Anisotropic two-mode Rabi model: which of two sectors lies lower

A doublet (σz = ±1, σ₊ = σ₋† = |↑⟩⟨↓|) couples to untruncated oscillators a and b. In units of a's quantum,
H = a†a + 1.5b†b + 1.5σz + 0.1(abσ₊ + a†b†σ₋) + 0.6(a†b†σ₊ + abσ₋).
E₁ is the lowest energy among the states that H connects to |0,0,↓⟩ (no quanta in a, none in b), and E₂ the same for |1,0,↓⟩. Enclose E₂ − E₁.

Bounds are rounded outwards (lower ones down, upper ones up), and pivots are rounded down. Gaps come from the printed numbers.

First sector. abσ₊ annihilates |0,0,↓⟩, and a†b†σ₊ and a†b†σ₋ alternately generate |0,0,↓⟩, |1,1,↑⟩, |2,2,↓⟩, |3,3,↑⟩, |4,4,↓⟩, …. In this chain d(n) = ⟨n|H|n⟩ and β(n) = ⟨n−1|H|n⟩², counting sites from 0.
|2j,2j,↓⟩: d(2j) = 2j + 1.5(2j) − 1.5 = 5j − 1.5, β(2j) = 0.01(2j)².
|2j+1,2j+1,↑⟩: d(2j+1) = (2j+1) + 1.5(2j+1) + 1.5 = 5j + 4, β(2j+1) = 0.36(2j+1)².
Thus d = −1.5, 4, 3.5, 9, 8.5, 14, 13.5, 19, … and β = 0, 0.36, 0.04, 3.24, 0.16, 9, 0.36, 17.64, ….

Second sector. abσ₊ annihilates |1,0,↓⟩, and a†b†σ₊ and a†b†σ₋ alternately generate |1,0,↓⟩, |2,1,↑⟩, |3,2,↓⟩, |4,3,↑⟩, |5,4,↓⟩, ….
|2j+1,2j,↓⟩: d(2j) = (2j+1) + 1.5(2j) − 1.5 = 5j − 0.5, β(2j) = 0.01(2j+1)(2j).
|2j+2,2j+1,↑⟩: d(2j+1) = (2j+2) + 1.5(2j+1) + 1.5 = 5j + 5, β(2j+1) = 0.36(2j+2)(2j+1).
Thus d = −0.5, 5, 4.5, 10, 9.5, 15, 14.5, 20, … and β = 0, 0.72, 0.06, 4.32, 0.2, 10.8, 0.42, 20.16, ….

In the first sector, ψ = (10, −1) has Σψ² = 101 and Σdψ² = −150 + 4 = −146, and the links subtract 2(10√0.36) ≥ 12, so ⟨H⟩ ≤ (−146 − 12)/101 ≤ −1.564. For any weight q > 0, a link can lower the energy by at most qψ(n)² + (β/q)ψ(n−1)², by a completed square. So H ≥ diag R, with R(n) = d(n) − q(n) − β(n+1)/q(n+1) and q(0) = 0. In the second sector, q(2j) = 1.25(2j+1) and q(2j+1) = 2(2j+2) give, for n ≥ 1,
R(2j) = 5j − 0.5 − 1.25(2j+1) − 0.18(2j+1) = 2.14j − 1.93,
R(2j+1) = 5j + 5 − 2(2j+2) − 0.008(2j+2) = 0.984j + 0.984.
Beyond site 3, R(n) ≥ R(4) = 2.35 ≥ x = −0.63, so there the pivots of H − x, eliminated inwards by p(n) = d(n) − x − β(n+1)/p(n+1), are at least q(n). From q(4) = 6.25, rounding down:
p(3): 10.63 − 0.2/6.25 → 10.598
p(2): 5.13 − 4.32/10.598 → 4.722
p(1): 5.63 − 0.06/4.722 → 5.617
p(0): 0.13 − 0.72/5.617 → 0.001
All are positive, so E₂ ≥ −0.63 > −1.564 ≥ E₁.

Conversely, for E₂, ψ = (20, −3) has Σψ² = 409 and Σdψ² = −200 + 45 = −155, and the links subtract 2(60√0.72) ≥ 101.82, so ⟨H⟩ ≤ (−155 − 101.82)/409 ≤ −0.627. For E₁, q(2j) = 2(2j) and q(2j+1) = 2(2j+1) give
R(2j) = 5j − 1.5 − 2(2j) − 0.18(2j+1) = 0.64j − 1.68,
R(2j+1) = 5j + 4 − 2(2j+1) − 0.005(2j+2) = 0.99j + 1.99.
Beyond site 3, R(n) ≥ R(4) = −0.4 ≥ x = −1.566, and from q(4) = 8:
p(3): 10.566 − 0.16/8 → 10.546
p(2): 5.066 − 3.24/10.546 → 4.758
p(1): 5.566 − 0.04/4.758 → 5.557
p(0): 0.066 − 0.36/5.557 → 0.001
Hence 0.934 ≤ E₂ − E₁ ≤ −0.627 + 1.566 = 0.939.

With more digits, and the two gaps' sum relative to the splitting of about 0.937:
last site kept | E₁ | E₂ | both gaps/splitting | decided | time
1 | [−1.56481, −1.56469] | [−0.62829, −0.62793] | 5.1e-4 | yes | 5 ms
2 | [−1.564796, −1.564784] | [−0.628225, −0.628193] | 4.7e-5 | yes | 8 ms
3 | [−1.564790355, −1.564790342] | [−0.628216408, −0.628216333] | 9.4e-8 | yes | 6 ms
So 0.936573934 ≤ E₂ − E₁ ≤ 0.936574022 from the last row, against 1 without the coupling. The last row's upper states have ⟨a†a⟩ ≈ 0.0116, ⟨b†b⟩ ≈ 0.0116 and ⟨σz⟩ ≈ −0.977, against ⟨a†a⟩ ≈ 1.02, ⟨b†b⟩ ≈ 0.0224 and ⟨σz⟩ ≈ −0.955 (uncertified).

With the couplings scaled by λ:
λ | E₂ − E₁
0.25 | [0.995, 0.996]
0.5 | [0.983, 0.984]
0.75 | [0.963, 0.964]
1 | [0.936, 0.937]
1.25 | [0.902, 0.903]
1.5 | [0.862, 0.863]
2 | [0.765, 0.766]